A spin-3 Bose gas with collision energies 4, 5, 0, 4: bounds for all particle numbers

N bosons of spin f = 3 share one spatial mode, so each has 7 states. With n_F the number of pairs of total spin F = 0, 2, 4, 6,
H = 4 n₀ + 5 n₂ + 4 n₆.
Bound the ground-state energy E_N for every N, and the energy per pair e = lim 2E_N/N².

Bounds are rounded outwards (lower ones down, upper ones up).

The energy per pair is linear in the fractions x_F of pairs with each F, and any condensate bounds it from above. In one Zeeman state the x_F are squared Clebsch–Gordan coefficients, and the energies are about 4 for |3⟩, 2.182 for |2⟩, 3.247 for |1⟩ and 3.255 for |0⟩. The lowest has x = (0, 0, 5/11, 6/11). Among all superpositions of two Zeeman states, the following have the two lowest interior minima. The state √p |2⟩ + √(1 − p) |−2⟩ has (24/11) p² + (24/11) (1 − p)² + (32/11) p(1 − p), which is 20/11 ≤ 1.819 at p = 1/2. The state √p |3⟩ + √(1 − p) |0⟩ has 4 p² + (752/231) (1 − p)² + (16/11) p(1 − p), which is 7936/3685 ≤ 2.154 at p = 146/335. A search over all 7 amplitudes finds nothing below the best of these, so e ≤ 1.819, with x ≈ (0.143, 0, 0.545, 0.312).

For k = 1, …, 6, the rank-k multipole's square, N + 2 Σ R_k(F) n_F with the 6j symbol R_k(F) = 7{3 3 F; 3 3 k}, isn't negative. So G_k = Σ R_k(F) x_F ≥ −1/(N − 1), which tends to 0. Minimizing over the x_F under such conditions bounds e from below. Start from e ≥ 0 at x₄ = 1, and each time impose the violated one that gains most.
1. G₂ = (60 x₀ + 19 x₂ − 30 x₄ + 25 x₆)/60 is −0.5 there. Imposing G₂ ≥ 0 gives e ≥ 1.333, at x₀ = 1/3 and x₄ = 2/3. In its place, G₁ (which was −0.17) would give 0.727.
2. G₁ = (−12 x₀ − 9 x₂ − 2 x₄ + 9 x₆)/12 is −4/9 there. Imposing G₁ ≥ 0 gives e ≥ 1.818, at x₀ = 1/7, x₄ = 6/11 and x₆ = 24/77. In its place, G₃ (which was −0.22) would give 1.818 and G₅ (which was −0.16) would give 1.818.
All 6 now hold. As Σ x_F = 1,
4 x₀ + 5 x₂ + 4 x₆ = 20/11 + (36/11) G₂ + (12/11) G₁ + (163/55) x₂,
so for every N, (20/11) N(N − 1) − (48/11) N ≤ 2E_N ≤ (20/11) N(N − 1).

The two sides meet: e = 20/11, against a mean of 81/28 over all pair states. So the condensate √(1/2) |2⟩ + √(1/2) |−2⟩ is a global minimum, and any other also has G₁ = G₂ = x₂ = 0. Unrounded, the best condensate has G₁ = 0, G₂ = 0, G₃ = 0, G₄ ≈ 0.42, G₅ = 0, G₆ ≈ 0.17.

At finite N, the bounds on E_N are:
N | ≥ (same certificate) | ≥ (linear program at this N) | ≤ (diagonalization) | ≤ (condensate)
8 | 33.4 | 33.4 | 43.9 | 51.0
9 | 45.8 | 45.8 | 58.0 | 65.5
12 | 93.8 | 93.8 | 109.4 | 120.0
16 | 183.2 | 183.2 | 203.9 | 218.2
24 | 449.4 | 449.4 | 480.2 | 501.9